Bottom of the lowest band, from local energies, in a face-centred cubic lattice with space group Fd3̄m

A particle in the infinite continuum has H = −∇² + V, where

V = C₁ − 0.2 C₂
C₁ = sin(x + y) sin z + cos(x − y) cos z
C₂ = cos(3x + y + z) + cos(3x + y − z) + cos(3x − y + z) − cos(3x − y − z) + cyclic

Lengths are in units of a/2π and energies of (2πħ/a)²/2m, for a cube of side a. Reciprocal vectors G = (h, j, l) have integer entries that are all even or all odd, and |G|² = h² + j² + l². Bound the least energy E₀, which is measured from V's mean. “+ cyclic” adds the two images, under x → y → z → x, of all the terms before it in its sum.

Bounds are rounded outwards (lower ones down, upper ones up). Percentages come from the printed numbers.

Term by term V ≥ −(1×2 + 0.2×12) = −4.4, and subdividing the cell proves V ≥ v = −3.12. To improve on E₀ ≥ −3.12, write H = (∇ + ∇S)†·(∇ + ∇S) + ε, with S real and periodic. Here ε = V + ∇²S − |∇S|² is the local energy of exp(−S). The first term is nonnegative and annihilates exp(−S), so min ε ≤ E₀ ≤ max ε (Barta).

Build S from C₁ and C₂. Each symmetrized wave C below has −∇²C = tC, so its coefficient in ∇Cᵢ·∇Cⱼ is that in CᵢCⱼ times (tᵢ + tⱼ − t)/2.

wave | t | size at most
C₁ | 3 | 2
C₂ | 11 | 12
C₃ = cos(2x + 2y) − cos(2x − 2y) + cyclic | 8 | 6
C₄ = cos 2x cos 2y cos 2z | 12 | 1
C₅ = cos 4x + cos 4y + cos 4z | 16 | 3
C₆ = cos 4x sin 2y sin 2z + cyclic | 24 | 3
C₇ = cos(4x + 4y) + cos(4x − 4y) + cyclic | 32 | 6
C₈ = sin 4x sin 4y cos 2z + cyclic | 36 | 3
C₉ = sin 6x sin 2y + sin 6x sin 2z + cyclic | 40 | 6
C₁₀ = cos 6x cos 2y cos 2z + cyclic | 44 | 3

C₁² = 1/2 − (1/4) C₃ + (1/2) C₄, so |∇C₁|² = 3/2 + (1/4) C₃ − (3/2) C₄
C₁C₂ = C₃ + 3 C₄ + C₅ + C₆, so ∇C₁·∇C₂ = 3 C₃ + 3 C₄ − C₅ − 5 C₆
C₂² = 6 − 3 C₃ + 12 C₄ − 8 C₆ + 2 C₇ − 4 C₈ − 2 C₉ + 2 C₁₀, so |∇C₂|² = 66 − 21 C₃ + 60 C₄ + 8 C₆ − 10 C₇ + 28 C₈ + 18 C₉ − 22 C₁₀

For S = s₁C₁ + s₂C₂, ε has mean −1.5 s₁² − 66 s₂², and its terms include C₁ times 1 − 3 s₁ and C₂ times −0.2 − 11 s₂.

The coefficients 1/3 and −1/55 would make ∇²S cancel V. Tuned for a term-by-term estimate, S = 0.33 C₁ − 0.018 C₂ gives
ε = −0.184734 + 0.01 C₁ − 0.002 C₂ + 0.015219 C₃ + 0.17955 C₄ − 0.01188 C₅ − 0.061992 C₆ + 0.00324 C₇ − 0.009072 C₈ − 0.005832 C₉ + 0.007128 C₁₀.
The waves add up to at most 0.6396 in size, so E₀ ≥ −0.825.

Tuned for the true minimum, S = 0.3 C₁ − 0.021 C₂ gives
ε = −0.164106 + 0.1 C₁ + 0.031 C₂ + 0.024561 C₃ + 0.14634 C₄ − 0.0126 C₅ − 0.066528 C₆ + 0.00441 C₇ − 0.012348 C₈ − 0.007938 C₉ + 0.009702 C₁₀.
At (0, 0, π/2), ε ≈ −0.351, and subdivision proves −0.367 ≤ ε ≤ 0.29 everywhere.

Since min ε is concave in S, it can be maximized numerically, and then proved by subdivision. The listed waves join S in order of their terms' sizes in the last ε above. The shortfall is measured from the upper end of −0.19039 ≤ E₀ ≤ −0.19038, which Ritz's method and a Schur complement give in 811 fully symmetric functions (the ground state is positive, so it has that symmetry).

waves in S | rounded coefficients of C₁, C₂ | E₀ ≥ | relative shortfall | time
C₁ and C₂ | 0.30, −0.021 | −0.363 | 91% | 1.5 s
+ C₃, C₆ | 0.28, −0.020 | −0.337 | 77% | 0.5 s
+ C₄, C₅, C₉ | 0.34, −0.018 | −0.213 | 12% | 0.7 s
+ C₇, C₈, C₁₀ | 0.33, −0.018 | −0.204 | 7.2% | 0.7 s
+ 10 more from the previous row's ε | 0.33, −0.018 | −0.1918 | 0.75% | 1.1 s

Second-order perturbation theory gives −1²×(1/2)/3 − 0.2²×6/11 ≈ −0.18848, which is provably too high, by about 1.0% of |E₀|.

Scale V by λ, and compare the first row's bound and relative shortfall with those of the Schur complement on the 4 functions of least t, which lowers λV among the rest to a floor proved afresh for each λ. Barta's bounds use the unrounded coefficients.

λ | E₀ at most | floor of λV | rounded coefficients in S | Barta | Schur
0.25 | −0.01178841 | −0.778 | 0.081, −0.0048 | −0.0248 (110%) | −0.01178859 (0.0015%)
1 | −0.19038 | −3.12 | 0.30, −0.021 | −0.363 (91%) | −0.19057 (0.10%)
4 | −3.08 | −12.5 | 0.86, −0.067 | −4.21 (37%) | −3.31 (7.5%)
16 | −28.2 | −49.8 | 1.9, −0.15 | −30.0 (6.4%) | −39.9 (41%)

Barta's bound is the higher only at λ = 16.